The best order of 6 unequal ions on a ring

6 classical particles move on a circle of radius 1: 2 of kind A (charge q = 1), 1 of kind B (charge q = 3), 1 of kind C (charge q = 4) and 2 of kind D (charge q = 9). A pair at chord distance r adds qq′/r. Find the order in the ground state, and enclose its energy E₀.

Bounds, including the cost of other orders, are rounded outwards (lower ones down, upper ones up), and the closest rival's energy down and its slack up. Percentages come from the printed bounds.

Clusters first. Each pair is best off diametrically opposite, which gives AA 1 × 0.5, AB 2 × 1.5, AC 2 × 2, AD 4 × 4.5, BC 1 × 6, BD 2 × 13.5, CD 2 × 18, DD 1 × 40.5. So E₀ ≥ 135. The sum of a triple's three such pair energies has the minimum (certified as below) AAB 3.954 (×1), AAC 5.032 (×1), AAD 10.305 (×2), ABC 10.611 (×2), ABD 21.231 (×4), ACD 26.573 (×4), ADD 52.820 (×2), BCD 42.503 (×2), BDD 75.937 (×1), CDD 87.046 (×1). Each pair lies in 4 triples, and dividing the total by 4 gives E₀ ≥ 148.91. The 15 clusters of 4, divided by 6, give 160.24. The 6 clusters of 5, divided by 4, give 170.33.

In a fixed cyclic order a pair's angle θ stays between 0 and 2π, and with r = 2 sin(θ/2) its energy has a second derivative of at least (1/8)qq′. Under shifts δ with Σqδ = 0, the pairs' Taylor terms ½ × (1/8)qq′(δ − δ′)² add up to (27/16)Σqδ², as Σq = 27. So trial angles with net torques G (per radian) bound their whole order by E ≥ E_trial − Σ (4/27)G²/q. Take ACADBD at 0, 42.6, 85.3, 145, 222.6, 300.3 degrees. For each later particle, a row gives the distance, the pair energy and the torque on that particle, each calculated from the angles.
A₁ | 0.727, 5.505831, 7.061 | 1.355, 0.737988, 0.401 | 1.907, 4.718381, 0.744 | 1.863, 1.609975, −0.314 | 0.995, 9.041027, −7.877
C₂ | 0.728, 5.493537, 7.027 | 1.559, 23.096527, 9.285 | 2, 6, 0 | 1.558, 23.112752, −9.308
A₃ | 0.995, 9.041027, 7.877 | 1.863, 1.610524, 0.315 | 1.907, 4.718381, −0.744
D₄ | 1.253, 21.544714, 13.398 | 1.954, 41.4594, 4.539
B₅ | 1.255, 21.521364, 13.36
particle | G | slack
A₁ | −0.015 | 3.3×10⁻⁵
C₂ | 0.057 | 0.00012
A₃ | −0.02 | 5.9×10⁻⁵
D₄ | −0.031 | 1.6×10⁻⁵
B₅ | 0.039 | 7.5×10⁻⁵
D₆ | −0.03 | 1.5×10⁻⁵
The rows' pair energies sum to 21.613202 + 57.702816 + 15.369932 + 63.004114 + 21.521364. The minimum for ACADBD is therefore in [179.21110, 179.21143].

trial for ACADBD | lower | upper | gap/E₀
equal spacing | 163 | 188 | 14%
equilibrium rounded to 5° | 178.49 | 179.32 | 0.46%
equilibrium rounded to 1° | 179.176 | 179.217 | 0.023%
equilibrium rounded to 0.1° | 179.21110 | 179.21143 | 0.00018%
Measured from the final upper bound, the cluster bounds leave 25%, 17%, 11% and 5.0%.

The closest rival, ABDACD, taken at 0, 38.4, 114.4, 174.5, 217.9, 300.5, has the torques 0.01, −0.029, 0.037, 0.022, −0.041, 0.0003, so it can't go below its energy less its slack, 179.2414 − 0.0003 = 179.2411. Certifying all 16 orders (up to rotation and reflection) at their equilibria, in interval arithmetic, took 0.02 s.
rank | order | spacings, each to the nearest degree | E, at least
1 | ACADBD | 43, 43, 60, 78, 78, 60 | 179.21138
2 | ABDACD | 38, 76, 60, 43, 83, 60 | 179.2414
3 | ABDCAD | 38, 76, 83, 43, 60, 59 | 179.2436
4 | ACBDAD | 43, 56, 76, 63, 63, 60 | 179.2654
5 | AADBCD | 26, 59, 76, 57, 82, 59 | 179.331
6 | ABCDAD | 37, 55, 82, 63, 63, 59 | 179.391
7 | ABADCD | 37, 37, 59, 84, 84, 59 | 179.447
8 | ABDADC | 36, 75, 63, 63, 82, 41 | 179.560
9 | AACDBD | 25, 40, 82, 78, 78, 58 | 179.567
10 | AABDCD | 25, 36, 75, 84, 84, 57 | 179.720
11 | ABCADD | 37, 54, 42, 60, 107, 59 | 179.905
12 | ABDDAC | 36, 75, 107, 59, 42, 40 | 180.100
13 | AACBDD | 25, 40, 55, 76, 107, 57 | 180.161
14 | ABACDD | 37, 35, 40, 82, 107, 58 | 180.25
15 | AABCDD | 24, 35, 54, 82, 107, 57 | 180.36
16 | AABDDC | 23, 35, 75, 107, 81, 39 | 180.63
The first equilibrium's energy is at most 179.21139. So 179.21138 ≤ E₀ ≤ 179.21139, and the ground state is ACADBD. Any inequivalent order costs at least 0.030 more, about 0.017% of E₀.